Spectral gap of a quantum graph with twelve vertices and 18 wires

The wires are AB, AF, BD, BI, CE, CJ, DG, EH, HK, KL of length 1; AC, DF, EF, EJ, GI, GJ, HJ, IK of length 2. The Hamiltonian is −d²/dx², with ψ continuous and outgoing slopes that add up to zero at each vertex, so λ₁ = 0. Bound the gap λ₂. Does deleting a wire raise it or lower it?

Bounds are rounded outwards (lower ones down, upper ones up). Percentages and ratios come from the printed bounds.

Cutting KL disconnects the graph, so rearrangement compares it only with an interval of the same length 26 (Nicaise): λ₂ ≥ π²/676 ≥ 0.0146.

From above, take ψ linear on each wire, with A = 7, B = 11, C = −6, D = 12, E = −8, F = 7, G = 9, H = −12, I = 7, J = −8, K = −10, L = −12.

wire | ℓ | ∫ψ′² | ∫ψ | ∫ψ²
AB | 1 | 16 | 9 | 247/3
AC | 2 | 169/2 | 1 | 86/3
AF | 1 | 0 | 7 | 49
BD | 1 | 1 | 23/2 | 397/3
BI | 1 | 16 | 9 | 247/3
CE | 1 | 4 | −7 | 148/3
CJ | 1 | 4 | −7 | 148/3
DF | 2 | 25/2 | 19 | 554/3
DG | 1 | 9 | 21/2 | 111
EF | 2 | 225/2 | −1 | 38
EH | 1 | 16 | −10 | 304/3
EJ | 2 | 0 | −16 | 128
GI | 2 | 2 | 16 | 386/3
GJ | 2 | 289/2 | 1 | 146/3
HJ | 2 | 8 | −20 | 608/3
HK | 1 | 4 | −11 | 364/3
IK | 2 | 289/2 | −3 | 158/3
KL | 1 | 4 | −11 | 364/3
all | 26 | 1165/2 | −2 | 5135/3

With its mean removed, λ₂ ≤ (1165/2)/(5135/3 − (−2)²/26) = 45435/133498 ≤ 0.3404.

On all such functions, ∫ψ′² − 0.33∫ψ² has the diagonal (2.06, 2.67, 2.06, 2.06, 2.34, 1.45, 1.45, 2.06, 1.45, 1.73, 2.06, 0.89) and the off-diagonals −1.055 for ℓ = 1 and −0.61 for ℓ = 2. Of its pivots 2.06, 2.13, 1.83, 1.52, 1.73, −0.312, 2.12, 1.77, 1.68, 0.351, 1.36, 0.073, one is negative, so these functions' gap exceeds 0.33. The rest of a general ψ vanishes at the vertices, adds its energy without a cross term, and costs at least π²/4. By Cauchy–Schwarz, 1/λ₂ ≤ 1/0.33 + 4/π², so λ₂ ≥ 0.2910. Dividing the wires into equal elements, the same two arguments give:

length | nodes | lower | upper | width/upper | time
1 | 20 | 0.317 | 0.328 | 3.4% | 2 ms
1/2 | 46 | 0.3185 | 0.3212 | 0.84% | 4 ms
1/4 | 98 | 0.31891 | 0.31956 | 0.20% | 6 ms
1/8 | 202 | 0.31899 | 0.31916 | 0.053% | 20 ms

On a wire of length ℓ, a solution of energy k² is fixed by its end values, which allows an exact count. The number of levels below k² is Σ⌊kℓ/π⌋ plus the number of negative Gaussian pivots of the vertex matrix with diagonal Σ cot kℓ and off-diagonals −1/sin kℓ.

Here every kℓ is below π, so only the pivots count.

k | pivots, A to L | count
0.56482 | 3.63, 3.77, 3.21, 2.68, 3.00, −0.733, 3.21, 3.07, 2.63, 0.326, 2.21, 0.00015 | 1
0.56483 | 3.63, 3.77, 3.21, 2.68, 3.00, −0.733, 3.21, 3.06, 2.63, 0.326, 2.21, −0.00019 | 2

The count alone gives 0.319021 ≤ λ₂ ≤ 0.319033, and its lower bound is 22 times the first one.

Deleting a wire removes both a connection and some length. The same count is repeated for each wire that lies on a loop.

deleted | trial ψ at its vertices | new λ₂ ≥ | new λ₂ ≤ | change of midpoint
GJ | 9, −8 | 0.20866 | 0.20868 | −35%
IK | 7, −10 | 0.19365 | 0.19366 | −39%
EF | −8, 7 | 0.23231 | 0.23232 | −27%
AC | 7, −6 | 0.24780 | 0.24781 | −22%
DF | 12, 7 | 0.30480 | 0.30481 | −4.5%
AB | 7, 11 | 0.24504 | 0.24505 | −23%
BI | 11, 7 | 0.23502 | 0.23503 | −26%
EH | −8, −12 | 0.23498 | 0.23500 | −26%
HJ | −12, −8 | 0.32135 | 0.32136 | +0.73%
DG | 12, 9 | 0.27997 | 0.27999 | −12%
CE | −6, −8 | 0.31526 | 0.31527 | −1.2%
CJ | −6, −8 | 0.31492 | 0.31493 | −1.3%
GI | 9, 7 | 0.32223 | 0.32224 | +1.0%
HK | −12, −10 | 0.14427 | 0.14428 | −55%
BD | 11, 12 | 0.33428 | 0.33429 | +4.8%
AF | 7, 7 | 0.32445 | 0.32446 | +1.7%
EJ | −8, −8 | 0.33802 | 0.33803 | +6.0%

Among these, the largest rise is 6.0%, for EJ, and the largest fall is 55%, for HK.